Raising a lower bound a few operators at a time: 7 electrons in 7 orbitals of the radical [CH2]SC

The radical C₂H₅S (SMILES [CH2]SC, with its heavy atoms numbered from the left). Bond lengths in Å: C1–H4 1.07. We keep 7 electrons in 7 localized ROHF/6-31G* orbitals of the doublet, and freeze the other 26. Filled in the mean field: 1 = σ(C1–H4), 2 = sp(S), 3 = p(S). Half filled: 4 = p(C1). Empty: 5 = σ*(C1–H4), 6 = outer π(C1–S), 7 = outer hybrid(C1) − hybrid(S). Outer orbitals lie beyond the valence shells.

Let a_p and b_p remove an up and a down electron from orbital p, and E_pq = a_p†a_q + b_p†b_q. Then H = Σ h_pq E_pq + ½ Σ (pq|rs) (E_pq E_rs − δ_qr E_ps) is defined by these rounded integrals, with h_pq = h_qp and (pq|rs) = (qp|rs) = (rs|pq). Any others are set to zero. That can drop small repulsion integrals. With that and the rounding, this H is only a model of the active space. Energies are in millihartree.
h11 = −2790, h22 = −2727, h33 = −2431, h44 = −2283, h55 = −1844, h66 = −1504, h77 = −1549, h12 = −1, h13 = 6, h14 = 4, h15 = −199, h16 = −3, h17 = −157, h23 = 1, h24 = −18, h26 = 18, h27 = −221, h34 = −66, h35 = 1, h36 = 295, h37 = −5, h45 = −3, h46 = 58, h47 = 53, h57 = −32, h67 = 3
(11|11) = 703, (11|22) = 222, (11|33) = 257, (11|44) = 446, (11|55) = 645, (11|66) = 290, (11|77) = 340, (22|22) = 578, (22|33) = 433, (22|44) = 267, (22|55) = 218, (22|66) = 339, (22|77) = 362, (33|33) = 439, (33|44) = 310, (33|55) = 254, (33|66) = 340, (33|77) = 314, (44|44) = 501, (44|55) = 438, (44|66) = 330, (44|77) = 302, (55|55) = 646, (55|66) = 287, (55|77) = 323, (66|66) = 313, (66|77) = 287, (77|77) = 314
(14|14) = 37, (15|15) = 154, (17|17) = 42, (23|23) = 71, (24|24) = 16, (26|26) = 25, (27|27) = 52, (34|34) = 49, (36|36) = 44, (37|37) = 14, (45|45) = 24, (46|46) = 44, (47|47) = 9, (57|57) = 20, (67|67) = 28
(11|12) = −12, (11|17) = 110, (11|24) = 15, (11|34) = 75, (11|36) = −26, (11|45) = −13, (11|46) = −62, (11|47) = −16, (11|57) = 8, (11|67) = 13, (22|15) = 21, (22|24) = −19, (22|26) = −9, (22|27) = 106, (22|34) = −68, (22|36) = −92, (22|46) = 31, (22|67) = −9, (33|15) = 35, (33|27) = 51, (33|34) = −42, (33|36) = −70, (33|46) = 13, (44|14) = −19, (44|15) = 95, (44|17) = 38, (44|24) = 17, (44|27) = 11, (44|34) = 75, (44|36) = −39, (44|46) = −70, (44|47) = −11, (44|57) = 13, (44|67) = 14, (55|12) = −10, (55|15) = −13, (55|17) = 96, (55|24) = 15, (55|34) = 74, (55|36) = −27, (55|45) = −9, (55|46) = −66, (55|47) = −15, (55|67) = 12, (66|15) = 46, (66|17) = 13, (66|27) = 33, (66|36) = −42, (66|46) = −13, (77|15) = 19, (77|17) = 26, (77|27) = 44, (77|36) = −40
(13|14) = 11, (14|15) = −8, (14|16) = −8, (14|45) = 24, (14|46) = 8, (14|56) = −14, (14|67) = −13, (15|34) = 23, (15|36) = −14, (15|45) = 8, (15|46) = −36, (15|47) = −8, (15|57) = 38, (16|45) = −9, (17|34) = 11, (17|46) = −18, (23|24) = −29, (23|26) = −32, (23|67) = −33, (24|26) = 14, (24|34) = 10, (24|67) = 15, (26|37) = −9, (26|67) = 11, (27|34) = −17, (27|36) = −31, (27|46) = 14, (34|36) = 15, (34|46) = −30, (45|56) = −11, (46|57) = −11

E₀ is the lowest energy of this finite-basis H for 7 electrons with total spin 1/2. ⟨H⟩ is linear in the moments γ_pq = ⟨E_pq⟩ and Γ(pq|rs) = ⟨E_pq E_rs⟩ − δ_qr γ_ps, the spin-free one- and two-electron reduced density matrices (RDMs). As H is real, we can take the state to be real, with γ_pq = γ_qp and Γ(pq|rs) = Γ(rs|pq) = Γ(qp|sr). Minimizing ⟨H⟩ over all values of the moments that meet a chosen set of necessary conditions is a semidefinite program, and gives a lower bound (the variational 2-RDM method, or bootstrap).

Our operators are the excitations E_pq, the triplet excitations M_pq = √6 b_p†a_q, the singlet pairs S_pq = b_q a_p + b_p a_q, the triplet pairs T_pq = √6 a_q a_p, the hole pairs S† and T†, and c_p = √2 a_p and c†. The square roots only clear fractions. Averaging a state over all directions of its spin leaves γ and Γ unchanged, so we always do so, for trial states too. Then γ and Γ determine the averages of our operators' products. Normal ordering gives
⟨M_pq†M_rs⟩ = 3δ_pr γ_qs − Γ(qp|rs) − 2Γ(qs|rp)
⟨S_pq†S_rs⟩ = Γ(pr|qs) + Γ(ps|qr)
⟨T_pq†T_rs⟩ = Γ(pr|qs) − Γ(ps|qr)
For holes, add 2δ_pq w_rs + 2δ_rs w_pq − δ_ps w_rq − δ_rq w_ps to each Γ(pq|rs), where w = δ − γ.

The N-representability conditions that we impose are:
- Sum rules, two for the number of electrons and one for the total spin: Σ γ_pp = 7, Σ_r Γ(pq|rr) = 6γ_pq and Σ Γ(pq|qp) = −12.
- Box bounds: 0 ≤ γ_pp ≤ 2, 0 ≤ Γ(pp|qq) ≤ 4, and any other γ is within ±1 and Γ within ±2.
- ⟨A†A⟩ ≥ 0 for each single operator A above.
- The square O†O has ⟨O†O⟩ ≥ 0 for every real combination O of the operators in a chosen basis, so that their moment matrix ⟨A†B⟩ is positive semidefinite. It has a block for each type of operator, and the constant 1 counts as type E. Complete blocks give the P (S, T), Q (S†, T†) and G (E, M) conditions.

This H is small enough to diagonalize, so we do that first. To make a trial state, we take the main kets of the exact lowest state, and optimize and round their amplitudes. This trial state, which we don't normalize, gives an upper bound. In its kets, pq creates the singlet pair a_p†b_q† + a_q†b_p†, pp creates a_p†b_p†, and a lone p creates a_p†.
ψ = 200|11 22 33 4⟩ − 17|22 33 55 4⟩ + 7|11 22 33 5⟩ − 6|11 22 33 7⟩ − 6|11 22 44 3⟩ − 6|11 22 66 4⟩ − 6|14 22 33 5⟩ − 6|22 33 44 1⟩ − 5|11 22 46 3⟩ − 5|11 33 77 4⟩ + 4|11 33 44 2⟩ + 3|11 22 44 6⟩ + 3|11 27 36 4⟩ − 3|15 22 33 4⟩ + 3|15 22 33 6⟩ + 3|15 22 44 3⟩ − 3|22 33 77 4⟩ + 2|11 22 34 6⟩ − 2|11 26 33 4⟩ − 2|11 27 33 6⟩ − 2|11 27 44 3⟩ − 2|11 33 66 4⟩ + 2|17 22 33 6⟩ + |15 22 36 4⟩
Its energy is U ≈ −11034.746, and its correlation energy, counted from its first ket, is 26. The orbitals hold 1.98, 2.00, 1.99, 1.00, 0.02, 0.01 and 0.00 electrons. By the gap we mean U minus the lower bound, and by a gain or loss a rise or fall of the lower bound. We also solve with complete blocks beforehand, and use that bound and E₀ to judge our progress and decide when to stop.

We start with these operators in the basis:
Complete blocks: E, S, T
The bound is then −11059.82.

At each step we look for single operators or small groups that would rule out the current minimizer, and shortlist them, mainly by cheap estimates that use ψ. We try each candidate by solving again, and keep the one that raises the bound most per operator. Those that we show or work through are picked afterwards: the winner, and a sample that favours large gains and violations. Choices are made before rounding, and ties or very near ties are broken arbitrarily. Gains, losses and computed bounds follow from the rounded gaps, so a very small gain or loss shows as zero. Moments, matrix entries, weights and other diagnostics are each rounded from unrounded values, so they can disagree in the last digits, or show as zero when small. Numbers are computed in floating point unless they are called proved. Proved bounds are rounded outwards, and the windows between them come from the printed numbers, as do percentages. By the minimizer we mean the optimal moments, taken near their analytic centre if they aren't unique.

In tables, O combines the new operators, and perhaps some already in the basis, so that its square has a negative average at the minimizer.

Steps 1 to 6, showing only what we keep:
step | gap | add | O | ⟨O†O⟩ | in ψ | gain
1 | 25.07 | S33†, S44† | S33† + S44† | −0.55 | 0.016 | 3.13
2 | 21.94 | S11† | S11† + S44† | −0.40 | 0.041 | 1.38
3 | 20.56 | S55† | S11† + 0.1 S55† | −0.035 | 0.0021 | 1.31
4 | 19.25 | S77† | S11† + 0.1 S55† + 0.04 S77† | −0.0070 | 0.0038 | 0.63
5 | 18.62 | S22† | S22† + S44† | −0.26 | 0.015 | 1.16
6 | 17.46 | S66† | S33† + 0.06 S66† | −0.013 | 0.0046 | 1.15

The dual solution is a certificate: it writes ⟨H⟩ as the bound plus nonnegative terms, such as weighted squares. A term's slack is its value in ψ, so the slacks add up to the gap and show where the bound, or ψ, falls short. In a tight certificate, an operator's square can therefore have a large weight only if the operator nearly annihilates ψ. A certificate's split into squares isn't unique, so squares that we quote in different places can come from different splits. If a square averages to −v at the minimizer, forcing it up to zero should raise the bound by about kv²/2, where k is its stiffness. A new operator often gains more than that, since it allows other squares too. One extra solve gives the stiffness of every square: 1/k = gᵀ(∇²Φ)⁻¹g, where g is the gradient of that average with respect to the independent moments, and Φ = −μ Σ log det is the interior-point solver's barrier, summed over the blocks and scalar inequalities, at the central path's point with μ = gap/200.

Step 7. The gap is 16.31. We try 28 candidates, and show 8.
Slack in each block or other part of the certificate, leaving out any that rounds to zero: single operators 0.7, E 10.3, S 2.8, S† 1.0, T 1.5.
(a) The minimizer has Γ(24|26) = −0.06 (0.00 in ψ; coefficient 28 in ⟨H⟩, counting every term with this moment). For A = S22†, B = S46† and C = S77†,
⟨A†A⟩ = 4 − 4γ22 + 2Γ(22|22) = 0.011
⟨A†B⟩ = 2Γ(24|26) = −0.123, ⟨B†B⟩ = 2 − γ44 − γ66 + Γ(44|66) + Γ(46|64) = 0.99
⟨A†C⟩ = 2Γ(27|27) = −0.17, ⟨B†C⟩ = 2Γ(47|67) = 0.00, ⟨C†C⟩ = 4 − 4γ77 + 2Γ(77|77) = 3.98
So O = A + 0.1B + 0.04C has ⟨O†O⟩ = −0.011, against 0.011 in ψ.
Adding S46† would give the enlarged matrix the lowest eigenvalue −0.024, whose eigenvector's square has stiffness 1500, which suggests a gain of 0.43. It gains 0.94.
(b) The minimizer has Γ(24|34) = −0.030 (0.000 in ψ; coefficient 20 in ⟨H⟩), γ44 = 1.015 (1.000 in ψ), Γ(22|33) = 3.94 (3.98 in ψ), γ22 = 1.99, γ33 = 1.97, Γ(23|32) = −1.97 and Γ(44|44) = 0.030. For O = S23† + S44†,
⟨O†O⟩ = [2 − γ22 − γ33 + Γ(22|33) + Γ(23|32)] + [4 − 4γ44 + 2Γ(44|44)] + 4Γ(24|34) = 0.010 + 0.000 − 0.120 = −0.110, against 0.013 in ψ.
Adding S23† would give eigenvalue −0.061 and stiffness 83, so we expect 0.15. It gains 0.23.
(c) The minimizer has Γ(11|33) = 3.918 (3.951 in ψ) and Γ(55|55) = 0.023 (0.014 in ψ). For A = M11, B = M55 and C = M33,
⟨A†A⟩ = 3γ11 − 3Γ(11|11) = 0
⟨A†B⟩ = −Γ(11|55) − 2Γ(15|51) = −0.011, ⟨B†B⟩ = 3γ55 − 3Γ(55|55) = 0.007
⟨A†C⟩ = −Γ(11|33) − 2Γ(13|31) = 0.021, ⟨B†C⟩ = −Γ(33|55) − 2Γ(35|53) = 0.020, ⟨C†C⟩ = 3γ33 − 3Γ(33|33) = 0.06
So O = A + 0.8B − 0.4C has ⟨O†O⟩ = −0.033, against 0.016 in ψ.
Adding M11, M33 and M55 would give eigenvalue −0.018 and stiffness 2500, so we expect 0.41. They gain 0.98.
Gains from other candidates: S13† → 0.00; S34† → 0.25; S35† → 0.04; S47† → 0.06; T15†, T25† and T45† → 0.23.
We keep S46†, which puts a singlet pair into p(C1) and outer π(C1–S). The new certificate has S46† in the square of S22† + 0.7 S33† − 0.31 S11† + 0.09 S46† + …, with weight 51, and its cross terms with S46† supply 19 of the coefficient 28 of Γ(24|26) in ⟨H⟩.

Step 8. The gap is 15.37. We try 27 candidates, and show 10.
Terms with most slack, taking at most one from each block: the square of E11 + 0.88 E44 + 0.88 E55 − 3.28 + … with weight 185 has 2.0; the square of S16 + 0.68 S45 + 0.45 S35 − 0.35 S56 + … with weight 56 has 0.7; the square of S22† + 0.63 S33† + 0.42 S11† + 0.23 S44† + … with weight 53 has 0.7.
The off-diagonal moments that lower the minimizer's energy most, relative to ψ, are Γ(15|15) = −0.21 (−0.17 in ψ; coefficient 154 in ⟨H⟩), Γ(22|34) = 0.10 (0.06 in ψ; coefficient −136 in ⟨H⟩), Γ(11|46) = 0.034 (0.005 in ψ; coefficient −124 in ⟨H⟩) and γ17 = 0.011 (0.000 in ψ; coefficient −314 in ⟨H⟩).
The minimizer has Γ(23|24) = 0.007 (0.000 in ψ; coefficient −58 in ⟨H⟩) and γ44 = 1.015 (1.000 in ψ). For A = S34†, B = S22† and C = S46†,
⟨A†A⟩ = 2 − γ33 − γ44 + Γ(33|44) + Γ(34|43) = 0.003
⟨A†B⟩ = 2Γ(23|24) = 0.014, ⟨B†B⟩ = 4 − 4γ22 + 2Γ(22|22) = 0.013
⟨A†C⟩ = −γ36 + Γ(34|46) + Γ(36|44) = 0.08, ⟨B†C⟩ = 2Γ(24|26) = −0.05, ⟨C†C⟩ = 2 − γ44 − γ66 + Γ(44|66) + Γ(46|64) = 0.99
So O = A − 0.7B − 0.1C has ⟨O†O⟩ = −0.023, against 0.0056 in ψ.
Adding S34† would give eigenvalue −0.027 and stiffness 240, so we expect 0.09. It gains 0.58.
Other candidates:
add | lowest eigenvector of the enlarged matrix | eigenvalue −v | eigenvector's square in ψ | k | kv²/2 | gain
M11, M33 | M11 − 0.3 M33 | −0.0063 | 0.010 | 5000 | 0.10 | 0.27
M11, M41 | M11 + 0.04 M41 | −0.0059 | 0.0086 | 4700 | 0.08 | 0.19
M11, M55 | 0.8 M11 + 0.6 M55 | −0.0068 | 0.0087 | 4300 | 0.10 | 0.26
S12† | 0.7 S12† − 0.6 S11† + 0.3 S44† − 0.1 S33† + … | −0.014 | 0.0022 | 350 | 0.03 | 0.09
S23† | 0.7 S23† + 0.7 S44† + 0.1 S33† − 0.06 S22† + … | −0.060 | 0.0065 | 80 | 0.14 | 0.22
S35† | 0.8 S44† − 0.5 S35† − 0.1 S11† + 0.1 S33† + … | −0.0046 | 0.0084 | 970 | 0.01 | 0.05
S36† | 0.8 S22† − 0.5 S36† − 0.4 S44† + 0.08 S33† + … | −0.0081 | 0.0042 | 1700 | 0.06 | 0.25
S45† | S44† + 0.08 S45† − 0.07 S11† + … | −0.0063 | 0.0075 | 1300 | 0.03 | 0.08
T15†, T25†, T45† | 0.9 T15† + 0.5 T25† + 0.03 T45† | −0.013 | 0.0060 | 840 | 0.07 | 0.19
We keep S34†, which puts a singlet pair into p(S) and p(C1). Since S34† puts an electron into the nearly full p(S), it nearly annihilates ψ, and its square averages to only 0.0034 there. The new certificate has S34† in the square of S22† + 0.66 S33† − 0.44 S34† − 0.35 S11† + …, with weight 45, and its cross terms with S34† supply −52 of the coefficient −84 of Γ(33|34) in ⟨H⟩.

Step 9. The gap is 14.79. We try 43 candidates, and show 7.
Gains from some candidates: M11 and M21 → 0.12; M11, M21, M33 and M55 → 1.15; M11 and M33 → 0.27; M11 and M55 → 0.35; S23† → 0.24; S36† → 0.27; T15† and T45† → 0.12.
A larger group can help where its members can't. So when progress is slow, we may also add many of a block's operators at once, and repeatedly drop those that the certificate needs least. Of the groups along the way that are small enough for one step (never over 14) and keep over 15% of the gain that the pruning starts with, we take the one that gains most per operator. Blocks that are hardly violated or lack fewer than four operators are left out. A dash means that the operators added gain too little to be worth pruning, or that pruning left no such group.
block | lowest eigenvalue if complete | missing operators | gain from all | group left by pruning | its gain | per operator
M | −0.041 | 49 | 5.41 | M15, M22, M44, M51, M66, M77 | 1.65 | 0.28
S† | −0.071 | 19 | 2.71 | S23†, S67† | 0.78 | 0.39
T† | −0.011 | 21 | 0.42 | – | – | –
We keep S23† and S67†.

Step 10. The gap is 14.01. We try 41 candidates, and show 8.
The minimizer has Γ(77|77) = 0.007 (0.002 in ψ) and Γ(12|22) = 0.006 (0.001 in ψ; coefficient 0 in ⟨H⟩). For A = M22, B = M77 and C = M12,
⟨A†A⟩ = 3γ22 − 3Γ(22|22) = 0
⟨A†B⟩ = −Γ(22|77) − 2Γ(27|72) = −0.010, ⟨B†B⟩ = 3γ77 − 3Γ(77|77) = 0.001
⟨A†C⟩ = −3Γ(12|22) = −0.018, ⟨B†C⟩ = −Γ(12|77) − 2Γ(17|72) = 0.005, ⟨C†C⟩ = 3γ22 − 2Γ(11|22) − Γ(12|21) = 0.06
So O = A + 0.7B + 0.2C has ⟨O†O⟩ = −0.017, against 0.0051 in ψ.
Adding M12, M22 and M77 would give eigenvalue −0.011 and stiffness 1600, so we expect 0.10. They gain 0.39.
Other candidates:
add | eigenvector | −v | in ψ | k | kv²/2 | gain
M11, M12 | M11 + 0.2 M12 | −0.0037 | 0.012 | 1500 | 0.01 | 0.05
M11, M21 | 0.8 M11 + 0.6 M21 | −0.026 | 0.0077 | 190 | 0.06 | 0.14
M11, M21, M33, M55 | 0.8 M11 + 0.5 M21 + 0.3 M55 − 0.2 M33 | −0.030 | 0.0076 | 310 | 0.14 | 1.20
M15, M51 | M15 − 0.1 M51 | −0.0070 | 0.0048 | 3400 | 0.08 | 0.20
S12† | 0.7 S12† − 0.6 S11† + 0.4 S44† − 0.1 S33† + … | −0.012 | 0.0026 | 220 | 0.02 | 0.07
S14† | 0.7 S14† − 0.5 S44† + 0.4 S11† + 0.3 S23† + … | −0.011 | 0.0067 | 1500 | 0.09 | 0.23
T15†, T45† | T15† + 0.06 T45† | −0.0062 | 0.0070 | 3600 | 0.07 | 0.13
We keep M11, M21, M33 and M55.

Step 11. The gap is 12.81. We try 48 candidates, and show 6.
The minimizer has γ77 = 0.008 (0.004 in ψ). For A = T27†, B = T47† and C = T67†,
⟨A†A⟩ = 6 − 3γ22 − 3γ77 + Γ(22|77) − Γ(27|72) = 0
⟨A†B⟩ = −3γ24 + Γ(24|77) − Γ(27|74) = 0.083, ⟨B†B⟩ = 6 − 3γ44 − 3γ77 + Γ(44|77) − Γ(47|74) = 2.96
⟨A†C⟩ = −3γ26 + Γ(26|77) − Γ(27|76) = 0.06, ⟨B†C⟩ = −3γ46 + Γ(46|77) − Γ(47|76) = −0.05, ⟨C†C⟩ = 6 − 3γ66 − 3γ77 + Γ(66|77) − Γ(67|76) = 5.96
So O = A − 0.03B − 0.01C has ⟨O†O⟩ = −0.0030, against 0.00094 in ψ.
Adding T27†, T47† and T67† would give eigenvalue −0.0029 and stiffness 6100, so we expect 0.03. They gain 0.10.
Other candidates:
add | eigenvector | −v | in ψ | k | kv²/2 | gain
M22 | 0.7 M22 − 0.5 M11 − 0.4 M55 + 0.3 M33 + … | −0.0071 | 0.0076 | 4100 | 0.10 | 0.35
M22, M77 | 0.7 M22 + 0.6 M77 − 0.3 M55 − 0.1 M11 + … | −0.011 | 0.0032 | 2400 | 0.15 | 0.67
M31 | 0.8 M11 + 0.5 M55 − 0.3 M33 − 0.2 M31 + … | −0.0016 | 0.0087 | 2200 | <0.01 | 0.01
S14† | 0.7 S14† − 0.7 S44† + 0.3 S11† + 0.1 S22† + … | −0.0089 | 0.0072 | 1700 | 0.07 | 0.17
S24† | 0.7 S24† − 0.7 S23† − 0.3 S22† + 0.07 S44† + … | −0.0046 | 0.0017 | 4300 | 0.05 | 0.19
We keep M22, which flips the spin in sp(S).

Step 12. The gap is 12.46. We try 48 candidates.
As a check, we then solve for each operator not yet in block M, with these gains: M12 → 0.05; M13 → 0.01; M14 → 0.01; M15 → 0.00; M16 → 0.02; M17 → 0.02; M23 → 0.01; M24 → 0.00; M25 → 0.00; M26 → 0.01; M27 → 0.01; M31 → 0.02; M32 → 0.01; M34 → 0.01; M35 → 0.01; M36 → 0.01; M37 → 0.01; M41 → 0.14; M42 → 0.07; M43 → 0.11; M44 → 0.00; M45 → 0.00; M46 → 0.09; M47 → 0.01; M51 → 0.00; M52 → 0.00; M53 → 0.00; M54 → 0.17; M56 → 0.02; M57 → 0.01; M61 → 0.02; M62 → 0.02; M63 → 0.01; M64 → 0.00; M65 → 0.00; M66 → 0.02; M67 → 0.01; M71 → 0.01; M72 → 0.00; M73 → 0.01; M74 → 0.00; M75 → 0.00; M76 → 0.01; M77 → 0.32.
The best of these is also the best of our candidates. We keep M77.

Step 13. The gap is 12.14. We try 38 candidates, and show 10.
(a) The minimizer has Γ(23|26) = 0.006 (0.000 in ψ; coefficient −64 in ⟨H⟩). For A = S22†, B = S36† and C = S77†,
⟨A†A⟩ = 4 − 4γ22 + 2Γ(22|22) = 0.0096
⟨A†B⟩ = 2Γ(23|26) = 0.0120, ⟨B†B⟩ = 2 − γ33 − γ66 + Γ(33|66) + Γ(36|63) = 0.012
⟨A†C⟩ = 2Γ(27|27) = −0.14, ⟨B†C⟩ = 2Γ(37|67) = 0.00, ⟨C†C⟩ = 4 − 4γ77 + 2Γ(77|77) = 3.98
So O = A − 0.7B + 0.04C has ⟨O†O⟩ = −0.0062, against 0.0029 in ψ.
Adding S36† would give eigenvalue −0.0064 and stiffness 2300, so we expect 0.05. It gains 0.18.
(b) The minimizer has Γ(55|55) = 0.019 (0.014 in ψ). For A = M11, B = M55, C = M33 and D = M41,
⟨A†A⟩ = 3γ11 − 3Γ(11|11) = 0.0088
⟨A†B⟩ = −Γ(11|55) − 2Γ(15|51) = −0.0042, ⟨B†B⟩ = 3γ55 − 3Γ(55|55) = 0.0114
⟨A†C⟩ = −Γ(11|33) − 2Γ(13|31) = 0.0046, ⟨B†C⟩ = −Γ(33|55) − 2Γ(35|53) = 0.0138, ⟨C†C⟩ = 3γ33 − 3Γ(33|33) = 0.036
⟨A†D⟩ = −3Γ(11|14) = −0.124, ⟨B†D⟩ = −Γ(14|55) − 2Γ(15|54) = 0.002, ⟨C†D⟩ = −2Γ(13|34) − Γ(14|33) = 0.002, ⟨D†D⟩ = 3γ11 − 2Γ(11|44) − Γ(14|41) = 2.95
So O = A + 0.8B − 0.4C + 0.04D has ⟨O†O⟩ = −0.0025, against 0.015 in ψ.
Adding M41 would give eigenvalue −0.0030 and stiffness 9000, so we expect 0.04. It gains 0.14.
Gains from other candidates: M15, M46 and M51 → 0.29; M43 → 0.09; M46 → 0.11; M66 → 0.07; S14† → 0.09; S47† → 0.06; S57† → 0.02; T27†, T47† and T67† → 0.02.
We keep S36†, which puts a singlet pair into p(S) and outer π(C1–S). Since S36† puts an electron into the nearly full p(S), it nearly annihilates ψ, and its square averages to only 0.0039 there. The new certificate has S36† in the square of S22† − 0.42 S34† + 0.26 S33† − 0.2 S36† + …, with weight 90, and its cross terms with S36† supply 15 of the coefficient 26 of Γ(33|46) in ⟨H⟩.

Step 14. The gap is 11.96. We try 37 candidates, and show 5.
Gains from some candidates: M15, M34, M46 and M51 → 0.58; M46 → 0.12; S12† → 0.02; S14† → 0.08; S57† → 0.01.
We again try pruning whole blocks.
block | lowest eigenvalue if complete | missing operators | gain from all | group left by pruning | its gain | per operator
M | −0.027 | 43 | 2.91 | M15, M34, M44, M46, M51 | 0.80 | 0.16
S† | −0.015 | 16 | 1.07 | S14†, S24†, S35†, S45†, S47†, S56† | 0.70 | 0.12
T† | −0.0023 | 21 | 0.03 | – | – | –
We keep M15, M34, M44, M46 and M51.

Step 15. The gap is 11.16. We try 36 candidates, and show 6.
Terms with most slack: the square of E11 + 0.92 E55 + 0.71 E44 − 3.25 + … with weight 232 has 1.6; the square of M11 + 0.83 M55 − 0.73 M22 − 0.53 M33 + … with weight 30 has 0.7.
Off the diagonal, the energy is lowered most by Γ(22|34) = 0.10 (0.06 in ψ; coefficient −136 in ⟨H⟩), γ17 = 0.011 (0.000 in ψ; coefficient −314 in ⟨H⟩) and Γ(11|46) = 0.028 (0.005 in ψ; coefficient −124 in ⟨H⟩).
add | eigenvector | −v | in ψ | k | kv²/2 | gain
M31, M47 | 0.7 M11 − 0.5 M31 − 0.4 M47 + 0.2 M55 + … | −0.0063 | 0.0086 | 530 | 0.01 | 0.05
M36 | 0.7 M15 − 0.6 M36 − 0.2 M22 − 0.2 M33 + … | −0.0087 | 0.0053 | 1300 | 0.05 | 0.09
M36, M63 | 0.8 M36 − 0.6 M15 + 0.1 M22 + 0.09 M33 + … | −0.015 | 0.0048 | 780 | 0.09 | 0.20
M41 | 0.7 M11 − 0.4 M46 + 0.3 M55 + 0.04 M41 + … | −0.0033 | 0.0081 | 8600 | 0.05 | 0.17
S47† | 0.6 S44† + 0.5 S11† + 0.4 S33† − 0.06 S47† + … | −0.0019 | 0.0047 | 6400 | 0.01 | 0.03
T27†, T47† | T27† − 0.03 T47† | −0.0017 | 0.0014 | 6400 | 0.01 | 0.03
We keep M41, which moves an electron from σ(C1–H4) to p(C1) and flips its spin.

At steps 10, 13 and 15 we also tried adding many operators at once and pruning them, but got no better small group. With 24 operators added, the bound is −11045.74 and the gap is 10.99. We stop here, after trying one more step and undoing it, because its best candidate, M36, M63, M64 and M74, found by adding many operators at once and pruning them, would gain 0.55, which is only 0.14 per operator.

To judge what completing one block would gain, we can add up kv²/2 over the negative eigenvectors that it would have at the last minimizer:
block | lowest eigenvalue | Σ kv²/2 | gain
M | −0.022 | 0.35 | 1.94
S† | −0.013 | 0.13 | 0.74
T† | −0.0029 | 0.02 | 0.06
Completing every block, which gives all of P, Q and G, would leave a gap of 8.65. Adding the T1 and T2 conditions as well, ⟨O†O + OO†⟩ ≥ 0 for every cubic O, would leave 2.468.

The sum-of-squares certificate for the conditions that we chose, rounded to rational numbers and verified in exact arithmetic, proves E₀ ≥ −11045.74. These are some of its main squares:
weight | operator | slack
450 | E11 + 0.96 E55 + 0.57 E44 − 3.13 + … | 1.1
398 | E15 − 0.15 E46 + 0.11 E44 − 0.11 + … | 0.5
240 | E27 − 0.22 E36 − 0.14 E66 + 0.34 + … | 0.3
73 | S77 + 0.28 S55 + 0.22 S66 − 0.19 S27 + … | 0.4
66 | M15 − 0.39 M46 + 0.3 M11 + 0.2 M34 + … | 0.3
58 | S11† + 0.13 S44† + 0.12 S34† + 0.09 S55† + … | 0.2
The sum E11 + E55 counts the electrons in σ(C1–H4) and σ*(C1–H4) together, and that number fluctuates much less than its parts: its variance is 0.0032 in ψ, against 0.032 for E11 alone.
To see why S11† and S55† go together, note that S11†|22 33 55 4⟩ = S55†|11 22 33 4⟩. These kets have amplitudes −17 and 200 in ψ, so they cancel in S11† + 0.085 S55†. Its square averages to 0.0011 in ψ, against 0.029 for S11† alone.

With the trial state, we have proved −11045.74 ≤ E₀ ≤ −11034.74, a window of 11.00, or 42% of ψ's correlation energy. Our earlier diagonalization gave E₀ ≈ −11036.38, so the lower bound is off by 9.36 and the upper by 1.64.